Bounds from concavity in the Emery model on the CuO₂ plane

Spin-½ holes move on an infinite two-dimensional lattice with sites A, B and C in each cell. A is copper, and the rest oxygen. Each cell's bonds, with the far end's cell offset in brackets, are A–B, A–C, B–A(1,0), C–A(0,1). Coordination numbers are 4 for A, and 2 for B and C.

  H = −Σ_bonds t T_ij + Σ_sites [U d_i + ε n_i],

with T_ij = Σ_σ (c†_iσ c_jσ + h.c.), n_i = n_i↑ + n_i↓ and d_i = n_i↑ n_i↓. Here t = 1; U = 6, ε = 0 on A; U = 4, ε = 3 on B and C. There are n = 5/12 holes per site, or 5/4 per cell, and e is the ground-state energy per site. Let x = 3 be the value of ε where it is not zero. What do energy bounds at other values of x prove about w = ⟨∂H/∂x⟩ per site, in any ground state at x = 3?

Bounds on e and w are rounded outwards (lower ones down, upper ones up). Gaps come from the printed numbers.

Here w = (2/3)⟨n_i on B and C⟩, averaged over equivalent terms. The ground state at x = 3 is a trial state at any other x, so e(x) ≤ e(3) + (x − 3)w. A lower bound at a larger x therefore limits w from below, and one at a smaller x from above.

Lower bounds come from Anderson's argument. In a symmetry-averaged state equivalent terms have equal means, so one cell of H − μ Σ n_i has the same mean as any cluster operator h with the same total coefficient for each type of term. That mean is at least the lowest level of h over all particle numbers. The equivalent sites are B ~ C. The coefficients are optimized on the sites B01 C10 A11 B11, and then on A01 B01 A10 C10 A11 B11 C11 A12, there with T_ij and S_i·S_j allowed on further pairs (S_i the spin at i), in 9 s a point. Sites are named by position, so B10 is site B of cell (1,0). Upper bounds are from mean-field states or strips in matrix-product states of bond dimension up to 64. The gap between the two is given relative to the energy that the upper bound gains over uncorrelated sites, filled at random so as to minimize just the on-site terms.

At x = 3, with sites numbered from 1 as listed, the coefficients on four sites, at μ = 0.34, round to
  h = −4(T_13 + T_23 + T_34)/3 + 6 d_3 + 8(d_1 + d_2 + d_4)/3 + 5.32(n_1 + n_2 + n_4)/3 − 0.34 n_3.
With 0, 1, 2, … holes the lowest levels are about 0.00, −1.823, −1.825, 0.22, 2.40, 6.36, 10.50, 16.52, 23.96. The proved minimum gives e ≥ [−1.8255 + 0.34 × 1.25]/3 ≥ −0.467.

At x = 6, the coefficients on four sites, at μ = 2.22, round to
  h = −4(T_13 + T_23 + T_34)/3 + 6 d_3 + 8(d_1 + d_2 + d_4)/3 + 7.56(n_1 + n_2 + n_4)/3 − 2.22 n_3.
The levels are about 0.00, −3.159, −3.156, −0.43, 2.36, 6.70, 11.55, 17.78, 24.68. The proved minimum gives e ≥ [−3.1592 + 2.22 × 1.25]/3 ≥ −0.129. A separate certificate, not shown, has less rounded coefficients, and its own minimum over all particle numbers gives −0.128.

The table's other lower bounds, including all those on 8 sites, come from separate certificates that are not shown. Unless stated otherwise, what follows uses the better lower bound in each row.
x | lower bound, 4 sites | lower bound, 8 sites | upper bound | uncorrelated sites | gap
0 | −1.027 | −0.876 | – | – | –
0.75 | −0.862 | −0.709 | – | – | –
1.5 | −0.714 | −0.562 | −0.444 | 0.125 | 21%
2.25 | −0.583 | −0.434 | – | – | –
3 | −0.467 | −0.324 | −0.224 | 0.250 | 21%
4.5 | −0.276 | −0.144 | – | – | –
6 | −0.128 | −0.007 | 0.064 | 0.500 | 16%
9 | 0.071 | 0.172 | – | – | –
12 | 0.186 | 0.270 | – | – | –

The chords from x = 3 are:
  to 0: w ≤ (−0.224 + 0.876)/3 ≤ 0.218
  to 0.75: w ≤ (−0.224 + 0.709)/2.25 ≤ 0.216
  to 1.5: w ≤ (−0.224 + 0.562)/1.5 ≤ 0.226
  to 2.25: w ≤ (−0.224 + 0.434)/0.75 ≤ 0.280
  to 4.5: w ≥ (−0.144 + 0.224)/1.5 ≥ 0.053
  to 6: w ≥ (−0.007 + 0.224)/3 ≥ 0.072
  to 9: w ≥ (0.172 + 0.224)/6 ≥ 0.066
  to 12: w ≥ (0.270 + 0.224)/9 ≥ 0.054
So 0.072 ≤ w ≤ 0.216, from x = 6 and 0.75. The trial state has 0.126 (uncertified). With four sites the range is 0.049 to 0.268. The short chord to 4.5 is not the best, and over so small a step the gap 0.1 amounts to 0.067 in w.

At x = 1.5 the best chords go to 4.5 and 0: w ≥ (−0.144 + 0.444)/3 ≥ 0.100 and w ≤ (−0.444 + 0.876)/1.5 ≤ 0.288, against 0.170 in the trial state.
At x = 6 the best chords go to 9 and 3: w ≥ (0.172 − 0.064)/3 ≥ 0.036 and w ≤ (0.064 + 0.324)/3 ≤ 0.130, against 0.071 in the trial state.
These two ranges overlap, so they do not prove that w changes at all. Concavity also fills in the table: e(3.75) is at least the average of −0.324 and −0.144, so at least −0.234, and at most −0.224 + 0.75 × (0.216) ≤ −0.062.